Weighted clusters for the SU(3) Heisenberg model on a three-coordinated hexagonal net, J = (0.8, 1, 1)

SU(3) spins, each with three colours, sit on an infinite three-coordinated hexagonal net. Its 3D cell has twelve sites (A1 to A12), and A11(0,1,0) is A11 shifted by (0,1,0) cells. Each cell's 18 bonds form three symmetry classes:
class 1, J₁ = 0.8: A1–A8, A2–A3, A4–A7, A5–A12, A6–A9, A10–A11(0,1,0) (making dimers)
class 2, J₂ = 1: A1–A2, A3–A8(−1,0,0), A4–A5, A6–A10, A7–A12(1,1,0), A9–A11 (making dimers)
class 3, J₃ = 1: A1–A11(−1,−1,−1), A2–A7(0,−2,0), A3–A4, A5–A6, A8–A10(1,0,−1), A9–A12(2,0,0) (making dimers)
H = Σ J Pᵢⱼ counts each bond once. Pᵢⱼ swaps two sites' colours. Bound the ground-state energy per site, e.

Bounds are rounded outwards (lower ones down, upper ones up). Unless stated otherwise, gaps and percentages come from the printed numbers.

Let p₁, p₂, p₃ be the means of ⟨P⟩ over each class. Then e = 0.4 p₁ + 0.5 p₂ + 0.5 p₃. The contents of Young diagrams with at most three rows show p₂ ≥ −1 on a bond, p₃ ≥ −1 on a bond and p₁ + p₂ + p₃ ≥ −2 on a three-arm star (A1, A2, A8, A11(−1,−1,−1)). Multiplying by 0.1, 0.1 and 0.4 and summing gives e ≥ −1.0000.

Any state bounds e from above. These repeat a unit along the given cell vectors, perhaps with commuting or disjoint gates on top, so that interval arithmetic can evaluate them on the infinite lattice.
optimized unit | repeated by | e ≤
twelve unentangled spins | (1,0,0) (0,1,0) (0,0,1) | 10⁻⁶
two 9-site and one 6-site cluster | (1,2,0) (1,1,−1) (1,0,0) | −0.5157
two 9-site and one 6-site cluster joined by six 3-site and three 2-site gates | (1,0,0) (0,1,0) (0,0,2) | −0.5834

For Anderson's cluster bound, spread one cell's total couplings, 4.8 for p₁, 6 for p₂ and 6 for p₃, over the matching terms in a cluster, to make an operator W. Averaged over its symmetry copies, ⟨W⟩ = 12e in the ground state, so e ≥ λ/12 for its lowest eigenvalue λ. The weights can be tuned, and other terms added with weights that cancel over equivalent places, since neither changes that average. These are five of 38 clusters tried with tuned weights, each the best trade-off of bound and simplicity in its size range, except III, picked as a weaker contrast:
I, A1 with its three neighbours and two further sites: A1, A2, A8, A11(−1,−1,−1), A3(1,0,0), A9(−1,−1,−1)
II, a class-3 bond with its four neighbours and two further sites: A1, A11(−1,−1,−1), A2, A9(−1,−1,−1), A8, A10(−1,−2,−1), A3(1,0,0), A6(−1,−2,−1)
III, a class-2 bond with its four neighbours and two further sites: A1, A2, A3, A8, A7(0,−2,0), A11(−1,−1,−1), A12(1,−1,0), A9(−1,−1,−1)
IV, A1 with its three neighbours and five further sites: A1, A2, A8, A11(−1,−1,−1), A3, A9(−1,−1,−1), A7(0,−2,0), A10(1,0,−1), A10(−1,−2,−1)
V, A1 with its three neighbours and seven further sites: A1, A2, A8, A11(−1,−1,−1), A3, A3(1,0,0), A9(−1,−1,−1), A7(0,−2,0), A10(1,0,−1), A10(−1,−2,−1), A6(−1,−1,−1)

The table has certified lower bounds on e, with the number of free weights in brackets. The gap is from a row's best bound to the best trial state's energy, relative to 1.0501, that state's depth below the infinite-temperature energy 7/15.
cluster | sites | bonds by class | equal weights | tuned weights | added pair terms | added three-site terms | gap | seconds
I | 6 | 1+3+1 | −0.9411 | −0.8977 (2) | −0.8943 (4) | −0.8833 (8) | 29% | 0.2
II | 8 | 2+4+1 | −0.9012 | −0.8483 (1) | −0.8343 (2) | −0.8256 (4) | 23% | 0.4
III | 8 | 2+3+2 | −0.9597 | −0.8737 (1) | −0.8692 (2) | −0.8686 (4) | 27% | 0.5
IV | 9 | 3+2+3 | −0.9782 | −0.8180 (5) | −0.7979 (14) | −0.7922 (36) | 20% | 2
V | 11 | 4+3+3 | −0.9447 | −0.8043 (7) | −0.7778 (24) | not run | 19% | 9
On V, tuned weights close 39% of the gap from −0.9447 and added pair terms 7.3%.

Number the sites of V from 1 to 11. Each row's terms share its weight evenly.
for | terms | equal weight | mean in a ground state of that W | tuned weight
p₁ | 1–3 | 1.2 | 0.073 | 2.45
p₁ | 2–5 | 1.2 | −0.615 | 0.87
p₁ | 4–10 | 1.2 | −0.662 | 1.26
p₁ | 7–11 | 1.2 | −0.872 | 0.22
p₂ | 1–2 | 2 | −0.379 | 3.74
p₂ | 3–6 | 2 | −0.972 | 0.38
p₂ | 4–7 | 2 | −0.461 | 1.88
p₃ | 1–4 | 2 | −0.692 | 4.46
p₃ | 2–8 | 2 | −0.948 | 1.14
p₃ | 3–9 | 2 | −0.972 | 0.4
Equal weights let p₁ be −0.872 on 7–11 but 0.073 on the equivalent 1–3. Tuning gives these two terms the weights 0.22 and 2.5, and both means become −0.416 in a mixture of the tuned W's lowest states. For the Young diagrams [4,4,3], [5,3,3], [5,4,2], [6,3,2], [6,4,1], W's lowest levels are −9.6516, −9.6507, −9.4962, −9.4072, −8.9362, and no other sector goes below the least of them. With these rounded weights, interval Cholesky factorization proves W ≥ −9.6517, so e ≥ −0.8044. The table's −0.8043 comes from a separate certificate, with the weights tuned to seven decimals.

That optimum still tells apart operators that the lattice makes equivalent. Added terms equalize the sets (a), (b) and (c) in turn, each the best of up to four tried, using ten of the 17 further free weights.
set | added terms | mean just before its turn | weight
(a) | P on 1–7 | 0.134 | 0.198
(a) | P on 1–8 | 0.211 | 0.241
(a) | P on 2–4 | 0.133 | −0.111
(a) | P on 6–9 | −0.888 | −0.328
(b) | P on 1–5 | 0.477 | 0.201
(b) | P on 1–6 | 0.269 | 0.175
(b) | P on 2–3 | 0.259 | −0.082
(b) | P on 4–11 | 0.257 | −0.115
(b) | P on 7–10 | −0.269 | −0.179
(c) | P on 1–9 | 0.339 | 0.171
(c) | P on 1–10 | 0.323 | 0.097
(c) | P on 3–4 | 0.279 | −0.128
(c) | P on 5–8 | 0.134 | −0.14
The ten earlier weights are now 2.891, 0.916, 0.935, 0.058, 3.534, 1.171, 1.295, 3.619, 1.201, 1.18. With this rounding, W ≥ −9.3605, so e ≥ −0.7801, a gain of 0.0243. With unrounded weights, the three steps bring 53%, 42% and 5% of the gain. The table's −0.7778 comes from a separate certificate, with all 24 free weights tuned to seven decimals.

The best lower bound is the table's entry for V with added pair terms, whose certificate isn't printed. So −0.7778 ≤ e ≤ −0.5834, which is 0.5834 to 0.7778 below the unentangled state's 0.
uncertified mean | optimum of cluster V | best trial state | difference × coefficient in e
p₁ | −0.4058 | 0.0629 | 0.1875
p₂ | −0.6221 | −0.6086 | 0.0068
p₃ | −0.6087 | −0.6086 | 0.0001
The last column adds up to 0.1944, which is cluster V's gap.

Retuning cluster IV, without added terms, at other values of J₃ gives these bounds, beside its uncertified means:
J₃ | e ≥ | p₁ | p₂ | p₃
0.25 | −0.7147 | −0.66 | −0.92 | 0.10
0.5 | −0.7165 | −0.63 | −0.85 | −0.16
0.75 | −0.7536 | −0.61 | −0.70 | −0.42
1.25 | −0.9025 | −0.44 | −0.54 | −0.73
1.5 | −0.9979 | −0.38 | −0.51 | −0.79
2 | −1.2042 | −0.31 | −0.46 | −0.85
Used as a trial state at another J₃, the original ground state has energy e + (0.5 p₃)(J₃ − 1), which can't be below that row's bound. Since e ≤ −0.5834, J₃ = 0.25 gives p₃ ≤ (−0.7147 + 0.5834)/(−0.375) ≤ 0.351.